A moment bootstrap for the ionic Hubbard model on the rectangular lattice at n = 1

Spin-½ electrons move on an infinite two-dimensional lattice with sites A and B in each cell. Each cell's bonds, with the far end's cell offset in brackets, are of two types:
  α (chains): A–B, B–A(1,1), with t = 1
  β (between chains): B–A(1,0), B–A(0,1), with t = 0.8
Each site has four bonds.

  H = −Σ_bonds t T_ij + Σ_sites [(U/2) q_i² + ε q_i],

with T_ij = Σ_σ (c†_iσ c_jσ + h.c.) and q_i = n_i − 1. Here U = 4; ε = 1 on A; ε = −1 on B. There is n = 1 electron per site, and e is the ground-state energy per site. Which families of operators raise the lower bound on e most?

Bounds on e are rounded outwards (lower ones down, upper ones up). Gaps and percentages come from the rounded bounds.

For any operators O_a, the matrix ⟨O_a† O_b⟩ is positive semidefinite. The expectation values (moments) of a ground state averaged over the symmetries of H, particle–hole included, obey this. So the least energy of all symmetric moments that do, and that have the given density, is a lower bound, which a sum of squares certifies. Sites are named by position, so B10 is site B of cell (1,0). The equations of motion
  [c↑(A11), H] = −[c↑(B00) + c↑(B11)] − 0.8 [c↑(B01) + c↑(B10)] + c↑(A11) + 4(n↓(A11) − ½) c↑(A11),
  [c↑(B00), H] = −[c↑(A00) + c↑(B00) + c↑(A11)] + 4(n↓(B00) − ½) c↑(B00) − 0.8 [c↑(A01) + c↑(A10)]
suggest which O to try.

Positive density matrices on single bonds, kept throughout, give e ≥ −2.8138. At that optimum the amplitudes g = ⟨c†_i↑ c_j↑⟩ around site A have Σg² = 4 × 0.4774² ≈ 0.912, above Pauli's limit ⟨n↑⟩(1 − ⟨n↑⟩) = 0.423 × 0.577 ≈ 0.244. Operators are taken from windows: those of radius 0 to 3, counted in bonds, around the sites B00 A01 hold 2, 8, 18 and 32 sites. Taking as O every c_i and c†_i in the largest window gives −1.4629. That optimum has Σg² = 2 × 0.216² + 2 × 0.210² ≈ 0.182. The site is empty, spin up, spin down or doubly occupied with probabilities 0.0528, 0.46995, 0.46995 and 0.0073, for which Cauchy–Schwarz allows 0.46995(√0.0528 + √0.0073)² ≈ 0.047, so no state has these moments. Adding b_iσ = (2n_i,−σ − 1)c_iσ gives −0.9939. With windows of radius 0, 1, 2 and 3 this bound is −2.8138, −1.1556, −1.0242 and −0.9939.

Upper bounds come from trial states. Uncorrelated sites, filled at random so as to minimize just the on-site terms, have energy 0. A Hartree–Fock state (local spins up to 0.32, hardly any net spin) gives e ≤ −0.7482. Separate strips holding 7/8 of the bonds, in matrix-product states of bond dimension 120, give e ≤ −0.7343. A gap is the distance from a lower bound to −0.7482, relative to the energy 0.7482 gained over the uncorrelated sites.

Each round now tries every remaining family and keeps the best. One-site operators fill the window of radius 2, and the others that of radius 1, which has 9 bonds. Here a pair i, j is a bond; a triple i, j, k is any three connected sites; l is two bonds from i; S is the spin. Adjoints and all spin components are included. The 4-site ρ is the density matrix of the sites B00 A01 B01 A11. A ground state also has ⟨[H, O]⟩ = 0, which is tried for number-conserving O of low degree whose equation needs no new moments. Trials above a size limit were skipped. Each entry is the rise of the rounded lower bound, in percent of the distance 0.2457 from −0.9939 to the upper bound, and 0 stands for anything under 0.05.
family | new moments at first | round 1 | round 2 | round 3 | round 4 | round 5
{n_i, n_i², S_i, c†_i c_j} | 158 | 0 | 0 | 0 | 0 | 0.4
{c_i c_i, c_i c_j} | 56 | 0 | 0 | 0 | 0 | 0
q_i c_j | 142 | 5.3 | 1.0 | 0.5 | 0.5 | kept
S_i c_j | 164 | 20.7 | kept | kept | kept | kept
c†_i c_j c_j | 142 | 0.9 | 0.3 | 0.3 | 0.2 | 0.2
{c†_i b_j, b†_i b_j} | 223 | 0 | 0 | 0 | 0 | 0
S_i b_j | 164 | 5.9 | 1.8 | 3.1 | kept | kept
c†_i c_j c_k | 1334 | 1.5 | not tried | not tried | not tried | not tried
q_i q_j c_k | 820 | 0 | 0 | not tried | not tried | not tried
q_i c_l | 229 | 1.2 | 0.2 | 0.4 | 0.4 | 1.4
S_i c_l | 273 | 8.6 | 3.4 | kept | kept | kept
4-site ρ | 275 | 0 | 0.6 | 0 | 0.5 | 0.4
⟨[H, O]⟩ = 0 | 0 | 0.2 | 0.4 | 0.1 | 0.1 | 0.1
Once q_i c_j is in, the gain from q_i c_l grows from 0.4% to 1.4%. Most of what q_i c_j offered in round 1 is also supplied by S_i c_j.

In the ladder each row adds to those above it. The last columns are some uncertified means at one optimum. Sums and limits use their unrounded values.
added | moments | largest matrix | seconds for this solve alone | lower bound | gap | q_i² on A | q_i² on B | T_ij on α | T_ij on β | S_i·S_j on β | Σg² | its Cauchy–Schwarz limit
bonds only | 18 | 4 | <0.1 | −2.8138 | 276% | 0.389 | 0.389 | 1.910 | 1.910 | −0.458 | 0.912 | 0.228
c_i | 50 | 32 | <0.1 | −1.4629 | 96% | 0.060 | 0.060 | 0.864 | 0.841 | −0.698 | 0.182 | 0.047
b_i | 114 | 64 | 0.1 | −0.9939 | 33% | 0.258 | 0.258 | 0.862 | 0.601 | −0.296 | 0.138 | 0.169
S_i c_j | 278 | 82 | 0.3 | −0.9430 | 26% | 0.296 | 0.296 | 0.897 | 0.578 | −0.137 | 0.142 | 0.188
S_i c_l | 603 | 106 | 0.9 | −0.9346 | 25% | 0.302 | 0.302 | 0.905 | 0.568 | −0.095 | 0.143 | 0.190
S_i b_j | 908 | 124 | 2 | −0.9270 | 24% | 0.309 | 0.309 | 0.904 | 0.569 | −0.097 | 0.143 | 0.192
q_i c_j | 1166 | 142 | 3 | −0.9257 | 24% | 0.309 | 0.309 | 0.904 | 0.570 | −0.097 | 0.143 | 0.193
q_i c_l | 1540 | 166 | 4 | −0.9223 | 23% | 0.310 | 0.310 | 0.903 | 0.569 | −0.097 | 0.142 | 0.193
A spin with four neighbours has Σ_j S_i·S_j ≥ −1.5. In the row 'b_i', site A holds a spin with probability 0.742, which allows −1.113, yet the sum is −1.339. The later rows respect this to 0.01 at that site.

From the bound −0.9223 after round 5, leaving out c_i costs 0.2339; b_i costs 0.1579; S_i c_j costs 0.0146; S_i c_l costs 0.0120; S_i b_j costs 0.0085; q_i c_j costs 0.0036; q_i c_l costs 0.0034.

The gap 0.1741 of the best bound splits among the terms of H by the difference of their uncertified means:
term | coefficient per site | mean in the bound | in the best trial state | part of the gap
q_i² on A | 1 | 0.3097 | 0.3028 | −0.007
q_i on A | 0.5 | −0.1843 | −0.1531 | 0.016
q_i² on B | 1 | 0.3097 | 0.3028 | −0.007
q_i on B | −0.5 | 0.1843 | 0.1531 | 0.016
T_ij on α bonds | −1 | 0.9025 | 0.7762 | 0.126
T_ij on β bonds | −0.8 | 0.5686 | 0.5307 | 0.030

Result: −0.9223 ≤ e ≤ −0.7482, a gap of 23%.